How densely can bosons fill a Landau level with some angular momenta forbidden?

Two species of bosons, in equal numbers, occupy one Landau level of the infinite plane, with magnetic length 1, and m is a pair's relative angular momentum. We bound the greatest filling ν, in particles per flux quantum, at which (a) no like pair has m = 0 or 2, and no unlike pair m = 0 or 1; (b) no like pair has m = 0 or 4, and no unlike pair m = 2 or 3; (c) no like pair has m = 0, 2 or 4, and no unlike pair m = 0, 1, 2 or 3.

Ceilings on ν are rounded up, and ratios come from the printed numbers.

A particle has on average aₘ ≥ 0 partners of relative angular momentum m in its own species, and bₘ ≥ 0 in the other. The guiding centres Rⱼ have three nonnegative structure factors s = ⟨|Σⱼσⱼ exp(ik·Rⱼ)|²⟩/N, averaged over angles. In s₊, σ = 1 and the mean density's peak is removed; in s₋, σ = ±1 by species; and in sₓ, σ flips the species. With [f] = ∫s f exp(−x/2) dx, x = k² and Laguerre's Lₘ(x),

aₘ = ν − 2(−1)ᵐ + ([Lₘ]₊ + [Lₘ]₋)/2, bₘ = ν + ([Lₘ]₊ − [Lₘ]₋)/2, [Lₘ]ₓ = (−1)ᵐ(2 + bₘ).

The last relation holds because swapping a pair's labels is, by the statistics, swapping its positions. Likewise aₘ = 0 for odd m. A nonnegative function has a nonnegative moment, and adding amplitudes until only ν is left caps ν. Interval arithmetic proves each inequality for all x ≥ 0.

(a) a₀ = a₂ = b₀ = b₁ = 0. Halperin's state, with powers 4 (like) and 2 (unlike), reaches ν = 1/3.
W₊ = 0.722L₀ + 0.222L₁ + 0.056L₂ = 1 − 0.334x + 0.056x²/2 ≥ 0
W₋ = 0.057L₀ + 0.056L₂ = 0.113 − 0.112x + 0.056x²/2 ≥ 0
Y = 0.001L₀ ≥ 0

x | 0.5 | 1 | 2 | 4 | 6 | 10 | 15
W₊ | 0.840 | 0.694 | 0.444 | 0.112 | 0.004 | 0.460 | 2.290
W₋ | 0.064 | 0.029 | 0.001 | 0.113 | 0.449 | 1.793 | 4.733
Y | 0.001 | 0.001 | 0.001 | 0.001 | 0.001 | 0.001 | 0.001

So 0 ≤ [W₊]₊ + [W₋]₋ + [Y]ₓ = 1.34 − 2ν, and ν ≤ 0.6700.

(b) a₀ = a₄ = b₂ = b₃ = 0. Halperin's state, with powers 6 (like) and 4 (unlike), reaches ν = 1/5.
W₊ = 0.855L₀ + 0.15L₁ + 0.005L₂ − 0.01L₃ = 1 − 0.13x − 0.025x²/2 + 0.01x³/6 ≥ 0
W₋ = 0.855L₀ + 0.15L₁ − 0.005L₂ − 0.03L₃ = 0.97 − 0.05x − 0.095x²/2 + 0.03x³/6 ≥ 0

x | 0.5 | 1 | 1.7 | 4 | 6.5 | 6.8 | 8.4 | 15
W₊ | 0.932 | 0.859 | 0.751 | 0.387 | 0.085 | 0.062 | 0.014 | 1.863
W₋ | 0.934 | 0.878 | 0.772 | 0.330 | 0.011 | 0.006 | 0.162 | 6.408

So 0 ≤ [W₊]₊ + [W₋]₋ = 2.9 − 2ν, and ν ≤ 1.4500.

(c) a₀ = a₂ = a₄ = b₀ = b₁ = b₂ = b₃ = 0. Halperin's state, with powers 6 (like) and 4 (unlike), reaches ν = 1/5.
W₊ = 0.515L₀ + 0.2595L₁ + 0.1505L₂ + 0.06L₃ + 0.0155L₄ = 1.0005 − 0.8025x + 0.4235x²/2 − 0.122x³/6 + 0.0155x⁴/24 ≥ 0
W₋ = 0.016L₀ − 0.0005L₁ + 0.0105L₂ + 0.0155L₄ = 0.0415 − 0.0825x + 0.1035x²/2 − 0.062x³/6 + 0.0155x⁴/24 ≥ 0
Y = 0.001L₀ ≥ 0

x | 0.5 | 1.2 | 2 | 3.1 | 4 | 6.8 | 12.9
W₊ | 0.650 | 0.309 | 0.090 | 0.002 | 0.043 | 0.322 | 0.121
W₋ | 0.012 | 0.001 | 0.011 | 0.035 | 0.044 | 0.005 | 3.291
Y | 0.001 | 0.001 | 0.001 | 0.001 | 0.001 | 0.001 | 0.001

So 0 ≤ [W₊]₊ + [W₋]₋ + [Y]ₓ = 0.81 − 2.001ν, and ν ≤ 0.4048.

Optimized ceilings on ν follow, first from the pair constraints up to a given m, and last with one group of them left out.

Constraints | (a) | (b) | (c) | Time
m ≤ 2 | 0.6667 | – | – | 0.05 s
m ≤ 3 | 0.6667 | – | – | 0.06 s
m ≤ 4 | – | 1.4458 | 0.4001 | 0.1 s
m ≤ 5 | 0.6225 | 1.3921 | 0.4001 | 0.1 s
m ≤ 7 | 0.6147 | 1.3895 | 0.3891 | 0.1 s
m ≤ 11 | 0.5961 | 1.3835 | 0.3730 | 0.2 s
m ≤ 15 | 0.5947 | 1.3787 | 0.3649 | 0.3 s
m ≤ 19 | 0.5942 | 1.3786 | 0.3634 | 0.4 s
m ≤ 19 without the statistics' zeros | 1.0001 | 1.7082 | 1.0001 | –
m ≤ 19 without aₘ ≥ 0 | 0.5985 | 1.3858 | 0.3716 | –
m ≤ 19 without bₘ ≥ 0 | 0.6207 | 1.3786 | 0.3890 | –
m ≤ 19 without sₓ ≥ 0 | 0.5946 | 1.3786 | 0.3634 | –

So the greatest filling lies (a) between 1/3 and 0.5942, a ratio of 1.78; (b) between 1/5 and 1.3786, a ratio of 6.89; (c) between 1/5 and 0.3634, a ratio of 1.82. With pair constraints alone, the relaxations' optima begin with these uncertified amplitudes, where 0 means under 0.0005:

m | 0 | 1 | 2 | 3 | 4 | 5 | 6 | 7 | 8 | 9
(a) aₘ | 0 | 0 | 0 | 0 | 1.50 | 0 | 3.19 | 0 | 1.42 | 0
(a) bₘ | 0 | 0 | 3.57 | 0.05 | 0.38 | 0 | 0 | 0 | 0 | 0
(b) aₘ | 0 | 0 | 5.45 | 0 | 0 | 0 | 2.04 | 0 | 8.06 | 0
(b) bₘ | 1.13 | 2.57 | 0 | 0 | 4.30 | 1.33 | 1.13 | 0.01 | 1.43 | 0.62
(c) aₘ | 0 | 0 | 0 | 0 | 0 | 0 | 1.75 | 0 | 0.64 | 0
(c) bₘ | 0 | 0 | 0 | 0 | 3.95 | 0.18 | 0 | 0 | 0 | 0